Ten quantum particles joined as a tree with five leaves: bounds from springs

Ten distinguishable particles of mass 1, except that number 2 has mass 10, move in the three-dimensional continuum at zero total momentum. They are bonded along 1–2, 1–3, 1–5, 2–6, 2–9, 2–10, 3–4, 6–7, 7–8, and H = Σpᵢ²/2mᵢ + Σ_bonds v(r), with ħ = 1. Bound the ground-state energy E for v = √r and v = r⁴.

Bounds are rounded outwards (lower ones down, upper ones up), and the constants in their formulas in the safe direction. Percentages come from the printed numbers.

If the kinetic energy is at least Σap², with each p conjugate to its bond, then E is at least the sum of the lowest levels e(a) of ap² + v. The naive split divides each particle's 1/2m equally among its bonds. Any springs kr²/2 on the bonds give a split that wastes nothing: if their ground state has ⟨r²⟩ = (3/2)D on a bond, then a = kD²/2 and p = Σₗ⟨rₗ·r⟩pₗ/⟨r²⟩ (optimized Hall–Post). In the tables D, a and e are rounded down in turn, and sums count each bond of a row. For k = 1 the normal modes' z = ω² solve (z − 1)(10z⁸ − 134z⁷ + 718z⁶ − 1983z⁵ + 3039z⁴ − 2591z³ + 1167z² − 247z + 19) = 0, and are 0.185, 0.275, 0.670, 1, 1.20, 1.61, 2.22, 3.26, 3.98, so Σω = ΣD ≈ 10.43.
bonds | naive a | D | a
1–2 | 1/6 + 1/80 = 43/240 | 0.86530 | 0.37437
1–3 | 1/6 + 1/4 = 5/12 | 1.24357 | 0.77323
1–5 | 1/6 + 1/2 = 2/3 | 1.31690 | 0.86711
2–6 | 1/80 + 1/4 = 21/80 | 0.92943 | 0.43192
2–9, 2–10 | 1/80 + 1/2 = 41/80 | 1.04517 | 0.54619
3–4 | 1/4 + 1/2 = 3/4 | 1.35353 | 0.91602
6–7 | 1/4 + 1/4 = 1/2 | 1.27406 | 0.81161
7–8 | 1/4 + 1/2 = 3/4 | 1.35549 | 0.91867

For v = √r, scaling gives e(a) ≥ 1.83339 a^(1/5). The best springs obey k ∝ 1/D^(3/4), solved by iteration (0.1 s) and rounded.
bond | naive e | e at k = 1 | tuned k | D | a | e
1–2 | 1.299 | 1.5063 | 1 | 0.89539 | 0.40086 | 1.5270
1–3 | 1.538 | 1.7414 | 0.68 | 1.49375 | 0.75863 | 1.7348
1–5 | 1.690 | 1.7818 | 0.64 | 1.62614 | 0.84618 | 1.7731
2–6 | 1.403 | 1.5500 | 0.93 | 0.98349 | 0.44977 | 1.5626
2–9 (×2) | 1.603 | 1.6245 | 0.83 | 1.14704 | 0.54601 | 1.6244
3–4 | 1.730 | 1.8015 | 0.61 | 1.72612 | 0.90874 | 1.7986
6–7 | 1.596 | 1.7584 | 0.66 | 1.54808 | 0.79086 | 1.7493
7–8 | 1.730 | 1.8025 | 0.61 | 1.72984 | 0.91266 | 1.8001
Summing over bonds gives E ≥ 14.192 (naive), 15.1909 (k = 1) and 15.1943 (tuned k). Parabolas α + 0.232 kr²/2 that touch v lie above it, so envelope theory gives Σα + (3/2)Σω ≤ 9.647 + 13.351 × √0.232, and E ≤ 16.078. A Gaussian with variances sD has ⟨H⟩ ≤ 3.3377/s + 11.941 s^(1/4), so E ≤ 15.264 at s = 1.09. Write it as exp(−ρ²/4s). Any function of this hyperradius ρ sees at most −0.49448∇² + 5.2752 √ρ in 27 dimensions, the operator that reproduces those terms, so E ≤ 15.254. On a tree, a product of two-body ground states has no cross terms, so E ≤ 4 e(11/20) + 5 e(1) ≤ 15.675, as e(1) ≤ 1.8334.
Thus 15.1943 ≤ E ≤ 15.254. Relative to the best upper bound, the three splits fall short by 7.0%, 0.41% and 0.39%, and the envelope misses by 5.4%. Tuning the springs closes 5% of the gap left at k = 1.

For v = r⁴, scaling gives e(a) ≥ 3.79967 a^(2/3). The best springs obey k ∝ D, solved by iteration (0.1 s) and rounded.
bond | naive e | e at k = 1 | tuned k | D | a | e
1–2 | 1.207 | 1.9736 | 0.73 | 0.98851 | 0.35666 | 1.9109
1–3 | 2.119 | 3.2009 | 0.95 | 1.28362 | 0.78264 | 3.2269
1–5 | 2.899 | 3.4551 | 0.98 | 1.33923 | 0.87883 | 3.4861
2–6 | 1.557 | 2.1711 | 0.77 | 1.04440 | 0.41994 | 2.1307
2–9 (×2) | 2.433 | 2.5388 | 0.84 | 1.14052 | 0.54633 | 2.5393
3–4 | 3.136 | 3.5838 | 1 | 1.35616 | 0.91958 | 3.5931
6–7 | 2.393 | 3.3060 | 0.96 | 1.31043 | 0.82426 | 3.3403
7–8 | 3.136 | 3.5907 | 1 | 1.35786 | 0.92189 | 3.5991
Summing over bonds gives E ≥ 21.313 (naive), 26.3588 (k = 1) and 26.3657 (tuned k). Parabolas α + 4.05 kr²/2 that touch v lie below it, so envelope theory gives Σα + (3/2)Σω ≥ −7.506 + 14.918 × √4.05, and E ≥ 22.515. A Gaussian with variances sD has ⟨H⟩ ≤ 3.7297/s + 202.67 s², so E ≤ 26.699 at s = 0.21. Functions of its hyperradius see at most −0.55255∇² + 0.25884 ρ⁴ in 27 dimensions, so E ≤ 26.638. On a tree, a product of two-body ground states has no cross terms, so E ≤ 4 e(11/20) + 5 e(1) ≤ 29.202, as e(1) ≤ 3.79968.
Thus 26.3657 ≤ E ≤ 26.638. Relative to the best upper bound, the three splits fall short by 20%, 1.0% and 1.0%, and the envelope misses by 15%. Tuning the springs closes 2% of the gap left at k = 1.